Two-electron density-matrix bounds for silicon tetrafluoride (SiF₄), (8e, 8o)

The model geometry is Td, with these bond lengths in Å: each Si–F 1.57. H is the Coulomb Hamiltonian of 8 electrons in the 8 natural orbitals of a ¹A₁ CASSCF/def2-SVP solution, with 21 inner orbitals (9 a₁, 2 a₂, 5 b₁, 5 b₂) kept full. This finite model is defined by its integrals in double precision, and its lower bounds say nothing about the continuum.

Orbitals (C2v labels; main atomic weights; outer means beyond the valence shells):
1 (a₁): σ(Si–F); F 2p 67%, Si 3s 25%
2 (a₁): σ(Si–F); F 2p 79%, Si 3p 10%
3 (b₁): σ(Si–F1, Si–F2); F1/F2 2p 78%, Si 3p 10%
4 (b₂): σ(Si–F3, Si–F4); F3/F4 2p 78%, Si 3p 10%
5 (a₁): σ*(Si–F); Si 3s 60%, F 2p 17%, non-valence 15%
6 (a₁), 7 (b₁), 8 (b₂): partly outer

The determinant Φ with occupations |22220000⟩ lies at −686.5286 hartree. E is H's lowest singlet eigenvalue, in millihartree (mEh) from there, and −E will be called the correlation energy. How closely does each positivity condition bound E, and what does it forbid?

Energy bounds are rounded outwards (lower ones down, upper ones up). The gaps and percentages that follow come from the printed numbers, and are rounded down where marked ≥.

⟨H⟩ is linear in the one- and two-electron density matrices (the moments), so its minimum under conditions that every state obeys is a lower bound, here certified in interval arithmetic. The minimizing moments are called the optimum. With annihilators a, occupations n = a†a and their total N, ⟨B†B⟩ ≥ 0 for any linear combination B of monomials aa (D), a†a† (Q) or a†a (G). For aaa (T1) or a†aa (T2), the three-electron terms cancel in ⟨B†B + BB†⟩ ≥ 0. The moments are spin-invariant, and obey the sum rules ⟨X(N − 8)⟩ = ⟨XS_z⟩ = 0 for X = 1 or a†a. So the 8 electrons form 10 singlet and 18 triplet pairs, as do the 8 holes. The 352 distinct moments fill blocks of these sizes.
operators | A₁ | A₂ | B₁ | B₂
D, Q, spin 0 | 16 | 4 | 8 | 8
D, Q, spin 1 | 8 | 4 | 8 | 8
G, spin 0 | 24 | 8 | 16 | 16
G, spin 1 | 24 | 8 | 16 | 16
T1, spin 1/2 | 52 | 32 | 42 | 42
T1, spin 3/2 | 12 | 16 | 14 | 14
T2, spin 1/2 | 160 | 96 | 128 | 128
T2, spin 3/2 | 64 | 48 | 56 | 56

H couples Φ by V = 118 mEh to a function with occupations |21121010⟩ that lies Δ = 3079 above it, so those two alone reach about Δ/2 − √(V² + Δ²/4) = −4.5. Full CI (492 ¹A₁ functions) gives a state Ψ with the leading weights |22220000⟩ 0.976, |21121010⟩ 0.0021, |21211001⟩ 0.0021, |11221100⟩ 0.0016, |12121010⟩ 0.0016, |12211001⟩ 0.0016 and occupations 1.990, 1.987, 1.987, 1.987, 0.020, 0.010, 0.010, 0.010. Ψ proves E ≤ −66.8868 and is numerically exact, so a lower bound's gap to that is its own slack. Among cheaper upper bounds, CISD (51 functions) gives −65.72, CISDT (159 functions) gives −65.77 and CISDTQ (333 functions) gives −66.8800.

In the ladder, Pauli caps each spin orbital at one electron. An eigenvalue is the least value of a condition's mean square over B with coefficients of norm 1, and the last column has those below −10⁻⁵ of the next two conditions, at each optimum.
conditions | E ≥ | gap | gap over −E | seconds | eigenvalues
D | −2994 | 2927.1132 | 4376% | 0.08 | Q −1.3, G −2.8
D+Pauli | −2818 | 2751.1132 | 4113% | 0.08 | Q −1.0, G −4.4
DQ | −117.4 | 50.5132 | 76% | 0.1 | G −0.21, T1 −0.021
DG | −67.416 | 0.5292 | 0.79% | 0.2 | Q −0.013, T1 −0.011
DQG | −67.344 | 0.4572 | 0.68% | 0.2 | T1 −0.00035, T2 −0.00051
DQG+T1 | −66.9905 | 0.1037 | 0.16% | 0.5 | T2 −0.00005
DQG+T2 | −66.8887 | 0.0019 | 0.0028% | 2.2 | –
DQG+T1+T2 | −66.8887 | 0.0019 | 0.0028% | 2.9 | –

D alone lets orbital 1 [σ(Si–F)] hold 3.83 electrons, and Pauli closes 6.0% of the D gap.

The D+Pauli optimum violates Q, for example on orbitals 3 [σ(Si–F1, Si–F2)] and 4 [σ(Si–F3, Si–F4)]. For B = a†₃↑a†₄↑, B†B = (1−n₃↑)(1−n₄↑) = 1 − n₃↑ − n₄↑ + n₃↑n₄↑ has the rounded mean 0.000 in Ψ, but −0.948 in that optimum. In all, Q closes 98% of the D+Pauli gap. Imposing this inequality alone gains next to nothing. All of Q on these 2 orbitals gains next to nothing.

The DQ optimum violates G, for example on orbitals 5 [σ*(Si–F)] and 6 [partly outer]. Take B₁ = a†₆↑a₅↓ and B₂ = a†₅↑a₆↓.
rounded mean of | Ψ | DQ
B₁†B₁ = n₅↓(1−n₆↑) = n₅↓ − n₅↓n₆↑ | 0.008 | −0.001
B₂†B₂ = (1−n₅↑)n₆↓ = n₆↓ − n₅↑n₆↓ | 0.003 | −0.001
B₁†B₂ = a†₅↓a₆↑a†₅↑a₆↓ = −a†₅↑a†₅↓a₆↓a₆↑ | −0.002 | −0.005
The last column's −0.001 for B₁ is already impossible, and the cross term makes it worse. For B = B₁ + B₂, ⟨B†B⟩ = −0.001 − 0.001 − 2×0.005 = −0.012, against 0.007 in Ψ. In all, G closes 99.1% of the DQ gap. Imposing this 2×2 block alone gives E ≥ −115.1, or 4.6% of the gain from G. All of G on these 2 orbitals gives E ≥ −115.1, or 4.6% of that gain.

The DG optimum violates Q, for example on orbitals 3 [σ(Si–F1, Si–F2)] and 4 [σ(Si–F3, Si–F4)]. Take B₁ = a†₃↑a†₃↓ and B₂ = a†₄↑a†₄↓.
rounded mean of | Ψ | DG
B₁†B₁ = (1−n₃↑)(1−n₃↓) = 1 − n₃↑ − n₃↓ + n₃↑n₃↓ | 0.004 | 0.002
B₂†B₂ = (1−n₄↑)(1−n₄↓) = 1 − n₄↑ − n₄↓ + n₄↑n₄↓ | 0.004 | 0.002
B₁†B₂ = a₃↓a₃↑a†₄↑a†₄↓ = a†₄↑a†₄↓a₃↓a₃↑ | 0.000 | −0.006
In the last column the cross term's size exceeds the Cauchy–Schwarz limit √(0.002×0.002) = 0.002. For B = B₁ + B₂, ⟨B†B⟩ = 0.002 + 0.002 − 2×0.006 = −0.008, against 0.008 in Ψ. In all, Q closes 14% of the DG gap. Imposing this 2×2 block alone gains next to nothing. All of Q on these 2 orbitals gains next to nothing.

The DQG optimum violates T1, for example on orbitals 1, 2 [σ(Si–F)], 3 [σ(Si–F1, Si–F2)], 4 [σ(Si–F3, Si–F4)], 5 [σ*(Si–F)] and 7, 8 [partly outer]. Take B₁ = a₅↓a₂↑a₁↑, B₂ = a₇↓a₃↑a₁↑ and B₃ = a₈↓a₄↑a₁↑ (braces are anticommutators).
rounded mean of | Ψ | DQG
{B₁†, B₁} = n₁↑n₂↑n₅↓ + (1−n₁↑)(1−n₂↑)(1−n₅↓) = 1 − n₁↑ − n₂↑ − n₅↓ + n₁↑n₂↑ + n₁↑n₅↓ + n₂↑n₅↓ | 0.00543 | 0.00597
{B₂†, B₂} = n₁↑n₃↑n₇↓ + (1−n₁↑)(1−n₃↑)(1−n₇↓) | 0.00132 | 0.00105
{B₃†, B₃} = n₁↑n₄↑n₈↓ + (1−n₁↑)(1−n₄↑)(1−n₈↓) | 0.00132 | 0.00105
{B₁†, B₂} = [n₁↑ + (1−n₁↑)]a†₂↑a†₅↓a₇↓a₃↑ = a†₂↑a†₅↓a₇↓a₃↑ | 0.00187 | 0.00185
{B₁†, B₃} = [n₁↑ + (1−n₁↑)]a†₂↑a†₅↓a₈↓a₄↑ = a†₂↑a†₅↓a₈↓a₄↑ | 0.00187 | 0.00185
{B₂†, B₃} = [n₁↑ + (1−n₁↑)]a†₃↑a†₇↓a₈↓a₄↑ = a†₃↑a†₇↓a₈↓a₄↑ | 0.00000 | −0.00006
For B = B₁ − 2B₂ − 2B₃, the last column gives ⟨B†B + BB†⟩ = 0.00597 + 4×0.00105 + 4×0.00105 − 4×0.00185 − 4×0.00185 − 8×0.00006 = −0.00091, against 0.00103 in Ψ. In all, T1 closes 77% of the DQG gap. Imposing this 3×3 block alone gains next to nothing. All of T1 on these 7 orbitals gives E ≥ −67.323, or 5.9% of the gain from T1.

The DQG optimum violates T2, for example on orbitals 1, 2 [σ(Si–F)], 3 [σ(Si–F1, Si–F2)], 4 [σ(Si–F3, Si–F4)], 5 [σ*(Si–F)] and 6, 7, 8 [partly outer]. Take B₁ = a†₁↓a₆↑a₂↑, B₂ = a†₁↓a₇↑a₃↑, B₃ = a†₁↓a₈↑a₄↑ and B₄ = a†₁↓a₅↑a₁↑.
rounded mean of | Ψ | DQG
{B₁†, B₁} = (1−n₁↓)n₂↑n₆↑ + n₁↓(1−n₂↑)(1−n₆↑) = n₁↓ − n₁↓n₂↑ − n₁↓n₆↑ + n₂↑n₆↑ | 0.00497 | 0.00523
{B₂†, B₂} = (1−n₁↓)n₃↑n₇↑ + n₁↓(1−n₃↑)(1−n₇↑) | 0.00369 | 0.00403
{B₃†, B₃} = (1−n₁↓)n₄↑n₈↑ + n₁↓(1−n₄↑)(1−n₈↑) | 0.00369 | 0.00403
{B₄†, B₄} = n₁↑(1−n₁↓)n₅↑ + (1−n₁↑)n₁↓(1−n₅↑) | 0.00331 | 0.00211
{B₁†, B₂} = [(1−n₁↓) + n₁↓]a†₂↑a†₆↑a₇↑a₃↑ = a†₂↑a†₆↑a₇↑a₃↑ | −0.00128 | −0.00119
{B₁†, B₃} = [(1−n₁↓) + n₁↓]a†₂↑a†₆↑a₈↑a₄↑ = a†₂↑a†₆↑a₈↑a₄↑ | 0.00128 | 0.00119
{B₁†, B₄} = [(1−n₁↓) + n₁↓]a†₂↑a†₆↑a₅↑a₁↑ = a†₂↑a†₆↑a₅↑a₁↑ | −0.00154 | −0.00154
{B₂†, B₃} = [(1−n₁↓) + n₁↓]a†₃↑a†₇↑a₈↑a₄↑ = a†₃↑a†₇↑a₈↑a₄↑ | 0.00000 | 0.00000
{B₂†, B₄} = [(1−n₁↓) + n₁↓]a†₃↑a†₇↑a₅↑a₁↑ = a†₃↑a†₇↑a₅↑a₁↑ | −0.00154 | −0.00154
{B₃†, B₄} = [(1−n₁↓) + n₁↓]a†₄↑a†₈↑a₅↑a₁↑ = a†₄↑a†₈↑a₅↑a₁↑ | 0.00154 | 0.00154
For B = B₁ + B₂ − B₃ + 2B₄, the last column gives ⟨B†B + BB†⟩ = 0.00523 + 0.00403 + 0.00403 + 4×0.00211 − 2×0.00119 − 2×0.00119 − 4×0.00154 − 2×0.00000 − 4×0.00154 − 4×0.00154 = −0.00151, against 0.00199 in Ψ. In all, T2 closes 99.6% of the DQG gap. Imposing this 4×4 block alone gives E ≥ −67.314, or 6.6% of the gain from T2.

T2 closes 98% of the DQG+T1 gap. Its eigenvalue −0.00005 at that optimum belongs to B = 0.31 n₅↓a₅↑ − 0.23 n₆↑a₅↑ − 0.23 n₇↑a₅↑ − 0.23 n₈↑a₅↑ + 0.18 a†₆↓a₇↓a₇↑ + …

The optima's moments, here and above, are uncertified. In this selection, n with no arrow counts both spins.
rounded mean of | Ψ | DQG+T1+T2 | DQG+T1 | DQG | DQ
n₁ | 1.990 | 1.990 | 1.990 | 1.990 | 1.987
n₂, n₃, n₄ | 1.987 | 1.987 | 1.987 | 1.987 | 1.987
n₅ | 0.020 | 0.020 | 0.020 | 0.020 | 0.013
n₆, n₇, n₈ | 0.010 | 0.010 | 0.010 | 0.010 | 0.013
a†₇↑a†₇↓a₃↓a₃↑ | −0.034 | −0.034 | −0.034 | −0.036 | −0.069
a†₅↑a†₅↓a₂↓a₂↑ | −0.034 | −0.034 | −0.035 | −0.038 | −0.034
a†₅↑a†₅↓a₁↓a₁↑ | −0.026 | −0.026 | −0.024 | −0.016 | −0.036

So −66.8887 ≤ E ≤ −66.8868. CISD provably holds at least 65.72/67.344 ≥ 97.5% of the correlation energy by DQG, and 65.72/66.8887 ≥ 98.2% by DQG+T1+T2.